A band-filling lower bound for the attractive Hubbard model on the triangular tube at n = 5/6

Spin-½ electrons move on an infinite one-dimensional lattice with sites A, B and C in each cell. Each cell's bonds, with the far end's cell offset in brackets, are of two types:
  α (legs): A–A(1), B–B(1), C–C(1), with t = 1
  β (rungs): A–B, A–C, B–C, with t = 0.7
Each site has four bonds.

  H = −Σ_bonds t T_ij + Σ_sites U d_i,

with T_ij = Σ_σ (c†_iσ c_jσ + h.c.), n_i = n_i↑ + n_i↓ and d_i = n_i↑ n_i↓. Here U = −6. There are n = 5/6 electrons per site, or 5/2 per cell, and e is the ground-state energy per site. How well does Pauli's principle for the Hubbard operators bound e?

Bounds are rounded outwards (lower ones down, upper ones up). Gaps and percentages come from the printed numbers.

All sites are equivalent, so a ground state averaged over lattice symmetries and spin rotations has ⟨n_iσ⟩ = 5/12. Split c_σ into ξ_σ = c_σ(1 − n_−σ) and η_σ = c_σ n_−σ. Their mean anticommutators are 7/12 and 5/12, with no cross term. On a site Σ_σ η†η = 2d and ξ†η = 0, so for any μ and λ, H − μN is a quadratic form in (ξ, η). Each level ε of the hopping matrix gives it the block [[ε − μ, ε − λ], [ε − λ, ε − μ − 3]]. Since 0 ≤ A†A ≤ {A, A†} for any sum A of these operators, the matching block of occupations lies between 0 and diag(7/12, 5/12). Its least energy f is the sum of the negative eigenvalues of that diagonal matrix times the form's block. They solve E² − τE + D = 0, with τ the product's trace and D its determinant. With both spins,
  e ≥ (5/6)μ + 2 avg f(ε),
where avg is the mean over the levels.

At wave number k the levels solve ε³ + (6 cos k)ε² + (4.53 + 6 cos 2k)ε + 0.686 + 3.06 cos k + 2 cos 3k = 0. Let w sum the products of t over the walks of j steps from A to each site. By j:
    1: 1 on A(−1), A(1); 0.7 on B, C. Σw² = 2.98.
    2: 2.98 on A; 1.4 on B(−1), C(−1), B(1), C(1); 1 on A(−2), A(2); 0.49 on B, C. Σw² = 19.2006.
    3: 5.94 on A(−1), A(1); 5.229 on B, C; 2.1 on B(−2), C(−2), B(2), C(2); 1.47 on B(−1), C(−1), B(1), C(1); 1 on A(−3), A(3); 0.686 on A. Σw² ≈ 154.01.
    4: 19.2006 on A; 12.516 on B(−1), C(−1), B(1), C(1); 9.88 on A(−2), A(2); 7.0805 on B, C; 2.94 on B(−2), C(−2), B(2), C(2); 2.8 on B(−3), C(−3), B(3), C(3); 2.744 on A(−1), A(1); 1 on A(−4), A(4). Σw² ≈ 1373.8.
The moment M_j = avg ε^j is (−1)^j w at the start, and M_2j = Σw². These and longer walks give M_1 = 0, M_2 = 2.98, M_3 = −0.686, M_4 = 19.2006, M_5 = −15.4007, M_6 ≈ 154.01, M_7 ≈ −218.11 and M_8 ≈ 1373.8. Numbers marked ≈ are rounded from exact fractions, which the later steps use.

A site's |t| add up to 3.4, so x = ε/3.4 lies in [−1, 1], and any polynomial p(x) ≤ f there gives a bound. It suffices that p ≤ 0, p ≤ τ and p² − τp + D ≥ 0, which exact root isolation confirms. The mean of x^j is M_j/3.4^j, shown rounded where it is long.
  μ = −2.2, λ = −0.1: τ = ε + 0.95, D = (7/24)ε − 413/960, p = −1.355x² + 1.408x − 0.366, and −11/6 + 2(−0.366 − 1.355 × 149/578) gives e ≥ −3.2640.
  μ = −1.9, λ = −0.1: τ = ε + 0.65, D = (7/48)ε − 49/96, p = 0.471x⁴ + 0.155x³ − 1.533x² + 1.381x − 0.48, and −19/12 + 2(−0.48 − 1.533 × 149/578 + 0.155 × (−0.017454) + 0.471 × 0.14368) gives e ≥ −3.2038.
  μ = −2.1, λ = −0.2: τ = ε + 0.85, D = (7/36)ε − 1351/2880, p = −0.607x⁶ − 0.509x⁵ + 1.073x⁴ + 0.656x³ − 1.646x² + 1.228x − 0.383, and −1.75 + 2(−0.383 − 1.646 × 149/578 + 0.656 × (−0.017454) + 1.073 × 0.14368 − 0.509 × (−0.033896) − 0.607 × 0.099693) gives e ≥ −3.1658.
For the last, with each entry rounded from its exact value:
ε | τ | D | roots | f | p
−3.4 | −2.550 | −1.130 | −2.935, 0.385 | −2.935 | −2.938
−2.55 | −1.700 | −0.965 | −2.149, 0.449 | −2.149 | −2.154
−1.7 | −0.850 | −0.800 | −1.415, 0.565 | −1.415 | −1.417
−0.85 | 0 | −0.634 | −0.796, 0.796 | −0.796 | −0.799
0 | 0.850 | −0.469 | −0.381, 1.231 | −0.381 | −0.383
0.85 | 1.700 | −0.304 | −0.163, 1.863 | −0.163 | −0.165
1.7 | 2.550 | −0.139 | −0.053, 2.603 | −0.053 | −0.057
2.55 | 3.400 | 0.027 | 0.008, 3.392 | 0 | −0.0004
3.4 | 4.250 | 0.192 | 0.046, 4.204 | 0 | −0.188

Upper bounds come from trial states. Uncorrelated sites, filled at random so as to minimize just the on-site terms, have energy −2.5. A BCS state (on-site pair amplitudes up to 0.42) gives e ≤ −2.9468. Matrix-product states of bond dimension 16, 40 and 100 give e ≤ −2.9013, −2.9619 and −2.9977. A gap is the distance from a lower bound to −2.9977, relative to the energy −2.5 + 2.9977 = 0.4977 gained over the uncorrelated sites.

Higher degrees use longer walks:
highest degree allowed | μ | λ | lower bound | gap | seconds
2 | −2.2 | −0.1 | −3.2640 | 54% | 0.2
4 | −1.9 | −0.1 | −3.2038 | 41% | 0.1
6 | −2.1 | −0.2 | −3.1658 | 34% | 0.1
8 | −2.11 | −0.23 | −3.1626 | 33% | 0.1
12 | −2.11 | −0.24 | −3.1607 | 33% | 0.2
16 | −2.11 | −0.24 | −3.1605 | 33% | 0.4
24 | −2.1 | −0.24 | −3.1605 | 33% | 0.7

Bounding the two parts of H separately gives −1.4003 for the free band (at degree 24) and −2.5 for the on-site term, or −3.9003 together, a gap of 181%. The table's last row closes 82% of that. With λ = μ, so that no multiple of ξ†η = 0 is added to H − μ Σ c†c, degree 24 gives −3.5232 in place of −3.1605.

Anderson's bound instead spreads one cell of H − μN over equivalent terms of an operator h on the sites A0 B0 A1 B1 C1 A2, numbered from 1, and takes its lowest level over all particle numbers. Sites are named by position, so B1 is site B of cell 1. The best weights, at μ = −3.21, round to
  h = −1.48 T_13 − 0.29 T_24 − 1.23 T_36 − 0.27 T_12 − 1.01 T_34 − 0.69 T_35 − 0.13 T_45 − 2.03 d_1 − 0.52 d_2 − 12.93 d_3 − 1.61 d_4 + 0.09 d_5 − d_6 + 1.1 n_1 + 0.34 n_2 + 6.8 n_3 + 0.84 n_4 − 0.04 n_5 + 0.59 n_6.
With 0, 1, 2, … electrons the lowest levels are about 0.00, −0.33, −1.61, −1.61, −1.679, −1.677, −1.683, −1.62, −1.60, −1.29, −1.19, 0.92, 1.26. The proved minimum gives e ≥ [−1.6829 − 3.21 × 2.5]/3 ≥ −3.2360. A separate certificate, not shown, has less rounded coefficients, and its own minimum over all particle numbers gives −3.2352.
Below, n varies, and new upper bounds are from mean-field states.
n | separate parts | degree 24 | cluster | upper bound
1/4 | −1.4942 | −1.0695 | −1.1065 | −0.9746
1/2 | −2.6130 | −2.0156 | −2.0977 | −1.8596
3/4 | −3.6014 | −2.8846 | −2.9635 | −2.6837
5/6 | −3.9003 | −3.1605 | −3.2352 | −2.9977
1 | −4.4434 | −3.6914 | −3.7546 | −3.4561
The cluster never beats the degree-24 bound here.

Result: −3.1605 ≤ e ≤ −2.9977, a gap of 33%. The lower bound comes from band filling at degree 16, by a separate certificate that is not shown. The best mean-field energy found, −2.9468, is too high by 0.0509 to 0.2137.